The two lowest P° levels of charges −1, −1, +2 with masses 2, 1, ∞, by a spectral homotopy

Particles 1, 2 and 3 have charges −1, −1, +2 and masses 2, 1, ∞, and move in continuous space. With ħ = 1,
H = p₁²/4 + p₂²/2 − 2/r₁ − 2/r₂ + 1/r₁₂,
where r₁ and r₂ are measured from particle 3.
The P° sector has L = 1 and odd parity. Its continuum starts at E∞ = −4, the 1s energy of the pair (1, 3). Enclose its lowest levels E₁ ≤ E₂, relative to the binding energies Bₖ = E∞ − Eₖ, taking the bound on E₃ from a homotopy.

Bounds and the final ranges are rounded outwards (lower ends down, upper ends up), but Ritz values along the path to the nearest. Gaps, shortfalls and margins come from the printed numbers, unless stated otherwise.

The start. Dropping 1/r₁₂ leaves the hydrogenic H(0), whose lowest P° levels are at least −4.50000 (1s2p), −4.22223 (1s3p), −4.12500 (1s4p), −4.08000 (1s5p), −4.05556 (1s6p), −4.04082 (1s7p), −4.03125 (1s8p), −4.02470 (1s9p), −4.02000 (1s10p) and −4.01653 (1s11p).

The homotopy. H(t) = H(0) + t × 1/r₁₂ increases with t, so a lower bound on a level holds for all later t. Each step picks a t at which level j is still under the known bound ρ on level j + 1, and bounds level j by Temple's inequality, Eⱼ ≥ ⟨H⟩ − σ²/(ρ − ⟨H⟩), for a function of 170 terms with variance σ². It starts from H(0)'s level 10, and rounds each bound down:
t | known | ⟨H(t)⟩ | σ² | new
0.17 | E₁₀ ≥ −4.01653 | −4.016748 | 3.35e-8 | E₉ ≥ −4.01691
0.33 | E₉ ≥ −4.01691 | −4.017223 | 9.68e-8 | E₈ ≥ −4.01754
0.485 | E₈ ≥ −4.01754 | −4.017944 | 1.66e-7 | E₇ ≥ −4.01836
0.64 | E₇ ≥ −4.01836 | −4.018892 | 2.31e-7 | E₆ ≥ −4.01933
0.805 | E₆ ≥ −4.01933 | −4.019860 | 2.82e-7 | E₅ ≥ −4.0204
0.975 | E₅ ≥ −4.0204 | −4.021048 | 3.09e-7 | E₄ ≥ −4.02153
1 | E₄ ≥ −4.02153 | −4.031310 | 5.98e-7 | E₃ ≥ −4.03138
So the index falls from 10 to 3, and that level's Ritz value at t = 1 is −4.03132.

The lowest Ritz values along the path, in the homotopy's space of 170 terms:
t | E₁ | E₂ | E₃ | E₄ | E₅
0 | −4.50000 | −4.22222 | −4.12500 | −4.08000 | −4.05556
0.25 | −4.38327 | −4.17029 | −4.09577 | −4.06128 | −4.04255
0.5 | −4.28193 | −4.12522 | −4.07041 | −4.04505 | −4.03128
0.75 | −4.19597 | −4.08702 | −4.04892 | −4.03130 | −4.02173
1 | −4.12547 | −4.05571 | −4.03132 | −4.02003 | −4.01391

Temple and Lehmann. Take the bound on E₃ as ρ = −4.03138. No level lies between E₂ and ρ, so (H − E₂)(H + 4.03138) ≥ 0. Any ψ with ⟨H⟩ < −4.03138 and variance σ² then gives E₂ ≥ ⟨H⟩ − σ²/(−4.03138 − ⟨H⟩). Temple's bound uses the second Rayleigh–Ritz function, and Lehmann's the function that maximizes the right-hand side, among
ψ = [w₂P(Ω) + w₁P(Ω − 2)] exp(−4r₁ − 0.26r₂) + [w₂P(Ω − 1) + w₁P(Ω − 2)] exp(−4.6r₁ − 4.6r₂),
where wⱼ = xⱼ + iyⱼ, and each P(n) is any polynomial of degree n in r₁, r₂, r₁₂ (absent for n < 0). For φ = w₂ exp(−4r₁ − 0.26r₂), with θᵢ the angle at particle i,
Hφ/φ ≈ −4.0338 − 1.48/r₂ + 1/r₁₂,
[H, r₁₂]φ/φ ≈ −2.5/r₁₂ + 2 cos θ₁ + 0.26 cos θ₂ + w₁/(w₂r₁₂),
so a factor 1 + (2/3)r₁₂ cancels φ's pole at r₁₂ = 0. The table gives the Ritz upper bound, that function's variance, the two lower bounds, and the gap from Lehmann to Ritz.
Ω | terms | Ritz | σ² | Temple | Lehmann | gap/B₂ | seconds
1 | 5 | −4.051 | 4.09e-4 | −4.072 | −4.065 | 0.25 | 0.01
2 | 16 | −4.0550 | 6.50e-4 | −4.083 | −4.0588 | 0.068 | 0.04
3 | 38 | −4.05561 | 5.43e-4 | −4.079 | −4.05594 | 0.0059 | 0.09
4 | 75 | −4.05568 | 2.83e-4 | −4.068 | −4.05586 | 0.0032 | 0.2
5 | 131 | −4.05570 | 1.14e-4 | −4.0604 | −4.05584 | 0.0025 | 0.7
At Ω = 2, by the unrounded values, Lehmann gives up about 0.011 in ⟨H⟩ to cut σ² from 6.50e-4 to 1.86e-4. Interval arithmetic certifies −4.05584 ≤ E₂ ≤ −4.05570, and the upper bound gives the scale B₂ ≈ 0.05570.

A certificate of 9 terms:
ψ = (r₂ + 0.057r₁₂ + 0.2r₂² − 0.12r₁r₂ + 0.12r₁r₁₂ − 0.0031r₁₂² − 0.036r₂³ + 0.012r₁r₂² − 0.012r₁r₂r₁₂) w₂ exp(−4r₁ − 0.26r₂)
has ⟨H⟩ ≈ −4.038753 and σ² ≈ 1.268e-4. Subtracting 1.268e-4/0.007373 gives E₂ ≥ −4.05596, which is 0.0047 B₂ short of the upper bound. Refitting without each term in turn, with unrounded coefficients, multiplies the shortfall by 1.8, 1.1, 1.7, 1.1, 1.1, 1.1, 13, 1.1, 1.1.

What mattered for E₂. With the space at Ω = 4 restricted in one way at a time, the unrounded bounds lie this far from the unrounded Ritz value at Ω = 5, in units of B₂:
restriction | terms | Ritz above | Lehmann below
full space | 75 | 2.5e-4 | 0.0027
without exp(−4.6r₁ − 4.6r₂) | 45 | 0.0011 | 0.0028
no r₁₂ in P | 37 | 0.0012 | 0.0039
even powers of r₁₂ in P | 49 | 5.9e-4 | 0.0030
P linear in r₁₂ | 59 | 2.6e-4 | 0.0027
P quadratic in r₁₂ | 70 | 2.5e-4 | 0.0027
only the factor w₂ | 55 | 4.9e-4 | 0.0027
exact cusps for each factor and exponential | 46 | 0.068 | 0.0028

Level 1. The lower bound on E₂, rounded down, now serves as ρ = −4.0559, with
ψ = [w₂P(Ω) + w₁P(Ω − 2)] exp(−4r₁ − 0.85r₂) + [w₂P(Ω − 1) + w₁P(Ω − 2)] exp(−4.6r₁ − 4.6r₂). Its first term has Hφ/φ ≈ −4.36125 − 0.3/r₂ + 1/r₁₂.
Ω | terms | Ritz | σ² | Temple | Lehmann | gap/B₁ | seconds
0 | 1 | −4.06481 | 0.04307 | −8.9 | −8.9 | 39 | 0.01
1 | 5 | −4.11659 | 0.0108 | −4.30 | −4.188 | 0.57 | 0.01
2 | 16 | −4.12417 | 0.00366 | −4.178 | −4.1340 | 0.078 | 0.02
3 | 38 | −4.12531 | 6.37e-4 | −4.1345 | −4.1267 | 0.011 | 0.05
4 | 75 | −4.12545 | 1.05e-4 | −4.1270 | −4.12559 | 0.0011 | 0.2
5 | 131 | −4.125472 | 9.76e-6 | −4.12562 | −4.125484 | 9.6e-5 | 0.5
At Ω = 2, by the unrounded values, Lehmann gives up about 7.6e-4 in ⟨H⟩ to cut σ² from 0.00366 to 7.11e-4. So −4.125484 ≤ E₁ ≤ −4.125472, and the upper bound gives the scale B₁ ≈ 0.1255.

A certificate of 8 terms:
ψ = (1 + 0.32r₂ + 0.29r₁₂ − 0.12r₁r₂ + 0.12r₁r₁₂ − 0.063r₁₂² + 0.032r₂³ + 0.0045r₁₂³) w₂ exp(−4r₁ − 0.85r₂)
has ⟨H⟩ ≈ −4.12483 and σ² ≈ 5.2868e-4. Subtracting 5.2868e-4/0.06893 gives E₁ ≥ −4.1325, which is 0.056 B₁ short of the upper bound. Refitted without each term in turn, the shortfall grows by factors of 6.6, 2.3, 2.2, 1.4, 1.4, 1.6, 8.1, 1.3.

Where the slack in E₁ is. By quadrature, each range of the larger distance holds these shares of the Ritz function's probability and variance:
max(r₁, r₂) | probability at Ω = 4 | σ² at Ω = 2 | σ² at Ω = 4
below 0.1 | < 0.1% | 2.0% | 6.0%
0.1 to 0.8 | 0.1% | 71.3% | 75.0%
0.8 to 5 | 56.4% | 22.4% | 14.8%
5 to 10 | 40.8% | 3.4% | 2.5%
above 10 | 2.7% | 0.9% | 1.7%

What the starting level buys:
start at t = 0 | steps in t | E₃ ≥ | margin over E₂'s upper bound, in B₂
E₃ ≥ −4.125 | none | −4.125 | too low
E₄ ≥ −4.08 | 0.39 | −4.08221 | too low
E₅ ≥ −4.05556 | 0.32, 0.635 | −4.05931 | too low
E₆ ≥ −4.04082 | 0.275, 0.54, 0.81 | −4.04548 | 0.18
E₇ ≥ −4.03125 | 0.24, 0.465, 0.695, 0.935 | −4.03653 | 0.34
E₈ ≥ −4.0247 | 0.21, 0.41, 0.61, 0.815, 1 | −4.03155 | 0.43
E₉ ≥ −4.02 | 0.19, 0.365, 0.54, 0.72, 0.905, 1 | −4.0314 | 0.44
E₁₀ ≥ −4.01653 | 0.17, 0.33, 0.485, 0.64, 0.805, 0.975, 1 | −4.03138 | 0.44
For comparison, Bazley's method, which replaces 1/r₁₂ by the inverse of the matrix of r₁₂ on 11 hydrogenic states, gives E₃ ≥ −4.03190, a margin of 0.43 B₂.

What follows. Far out, particle 2 feels −1/r, so B = 0.5/ν² defines an effective quantum number ν. The last 2 columns show how far each lower bound falls short of the best upper one, divided by that level's scale.
k | Bₖ | ν | H(0) | Lehmann
1 | 0.125472 to 0.125484 | 1.9961 to 1.9963 | 3.0 | 9.6e-5
2 | 0.05570 to 0.05584 | 2.992 to 2.997 | 3.0 | 0.0025